Local energies of the spin-½ Heisenberg period-three chain

Each cell n ∈ ℤ has spins aₙ, bₙ and cₙ of length ½ (ħ = 1), and

H = Σₙ [aₙ·bₙ + 0.5 bₙ·cₙ + 0.25 cₙ·aₙ₊₁].

Bound the ground-state energy per cell, e, by Barta's inequality with Jastrow functions.

Bounds are rounded outwards (lower ones down, upper ones and ⟨H⟩ up), but a fraction's decimal after ≈ is rounded to the nearest. Gaps come from the printed bounds.

Turning a₁, c₁, b₂, a₃, c₃, b₄, … by π about z leaves no positive off-diagonal element. The ground state is then nonnegative, so for any ψ > 0, e is an average of the local energy Hψ/ψ per cell over configurations, and at least its minimum. A pattern lists the sites in the order a₁, b₁, c₁, a₂, … and repeats.

For ψ = 1 the local energy is 0.4375 on ↑↑↑, −0.3125 on ↑↑↓, −1.0625 on ↑↓↑, −0.8125 on ↑↓↓, −0.9375 on ↑↓↑↑↓↓ and −1.3125 on ↑↓↑↓↑↓, and a search of all patterns finds nothing lower than −1.3125.

For ψ = Πₙ u^(2 aᶻₙbᶻₙ) v^(2 bᶻₙcᶻₙ) w^(2 cᶻₙaᶻₙ₊₁), lowering aᶻₙ and raising bᶻₙ multiplies ψ by v^(2cᶻₙ) w^(−2cᶻₙ₋₁); lowering bᶻₙ and raising cᶻₙ, by u^(−2aᶻₙ) w^(2aᶻₙ₊₁); lowering cᶻₙ and raising aᶻₙ₊₁, by u^(2bᶻₙ₊₁) v^(−2bᶻₙ) (with the values before the move).

pattern | local energy | at u = 3/7, v = 3/4, w = 6/7
↑↑↑ | 0.4375 | 0.4375
↑↑↓ | 0.0625 − 0.25u⁻¹w − 0.125u⁻¹v | −0.6563
↑↓↑ | −0.3125 − 0.5vw⁻¹ − 0.25uw⁻¹ | −0.8750
↑↓↓ | −0.1875 − 0.5v⁻¹w − 0.125uv⁻¹ | −0.8304
↑↓↑↑↓↓ | −0.25 − 0.25(v⁻¹w⁻¹ + vw) − 0.0625uv⁻¹ − 0.125uw⁻¹ | −0.8978
↑↓↑↓↑↓ | −0.4375 − 0.5vw − 0.25uw − 0.125uv | −0.8909
↑↑↓↓↑↑↓↓↑↑↓↓ | −0.0625u⁻¹v⁻¹ − 0.125u⁻¹w⁻¹ − 0.25v⁻¹w⁻¹ | −0.9236

Each piece of the local energy depends on at most four consecutive spins, so a configuration is a path through overlapping words, and the lowest is a cycle. The table shows a few, including the lowest from a search of them all, the pattern ↑↑↓↓↑↑↓↓↑↑↓↓, so e ≥ −133/144 ≈ −0.9236.

A matrix-product state of bond dimension 32 gives e ≤ −0.8550. Each row below optimizes one factor for every product of z components of its type and of even degree. Distances count places in the order above. The factors printed above were simplified, so a row of the same type can do better. A gap is the distance to −0.8550 as a fraction of |e| ≈ 0.8550.

products | factors | e ≥ | gap | some lowest patterns | ⟨H⟩ in ψ | time
pairs, distance ≤ 1 | 3 | −0.899 | 5.1% | ↑↓↑↑↓↓, ↑↓↑↓↑↓, ↓↑↑↓↑↓ | −0.778 | 0.02 s
pairs, distance ≤ 2 | 6 | −0.897 | 4.9% | ↑↑↓, ↑↓↑↑↓↓, ↑↓↑↓↑↓ | −0.615 | 0.04 s
pairs, distance ≤ 3 | 9 | −0.877 | 2.6% | ↑↑↑↓↓↓, ↑↑↓↓↓↑, ↑↓↑↑↓↓ | −0.834 | 0.08 s
pairs, distance ≤ 4 | 12 | −0.877 | 2.6% | ↑↑↑↓↓↓, ↑↑↓↑↓↓, ↑↑↓↓↓↑ | −0.828 | 0.2 s
pairs, distance ≤ 5 | 15 | −0.869 | 1.6% | ↑↓↑↑↓↓, ↑↓↑↓↑↓, ↓↑↑↓↑↓ | −0.841 | 0.4 s
pairs, distance ≤ 6 | 18 | −0.868 | 1.5% | ↑↓↑↓↑↓, ↑↑↑↑↑↑↓↓↓↓↓↓ | not computed | 1 s
degree ≤ 4, distance ≤ 3 | 12 | −0.877 | 2.6% | ↑↑↑↓↓↓, ↑↑↓↓↑↓, ↑↑↓↓↓↑ | −0.748 | 0.3 s
degree ≤ 4, distance ≤ 4 | 24 | −0.877 | 2.6% | ↑↑↑↓↓↓, ↑↑↓↑↓↓, ↑↑↓↓↑↓ | −0.685 | 0.8 s

So local energies and that state give −0.868 ≤ e ≤ −0.8550. The lower bound comes from the optimized factors of the row “pairs, distance ≤ 6”, by a separate certificate that is not printed. For comparison, locally translation-invariant density matrices on eleven spins give e ≥ −0.8596 (1 s), a gap of 0.0046, which is 2.8 times narrower than the 0.0130 of local energies. Altogether, with those density matrices, −0.8596 ≤ e ≤ −0.8550.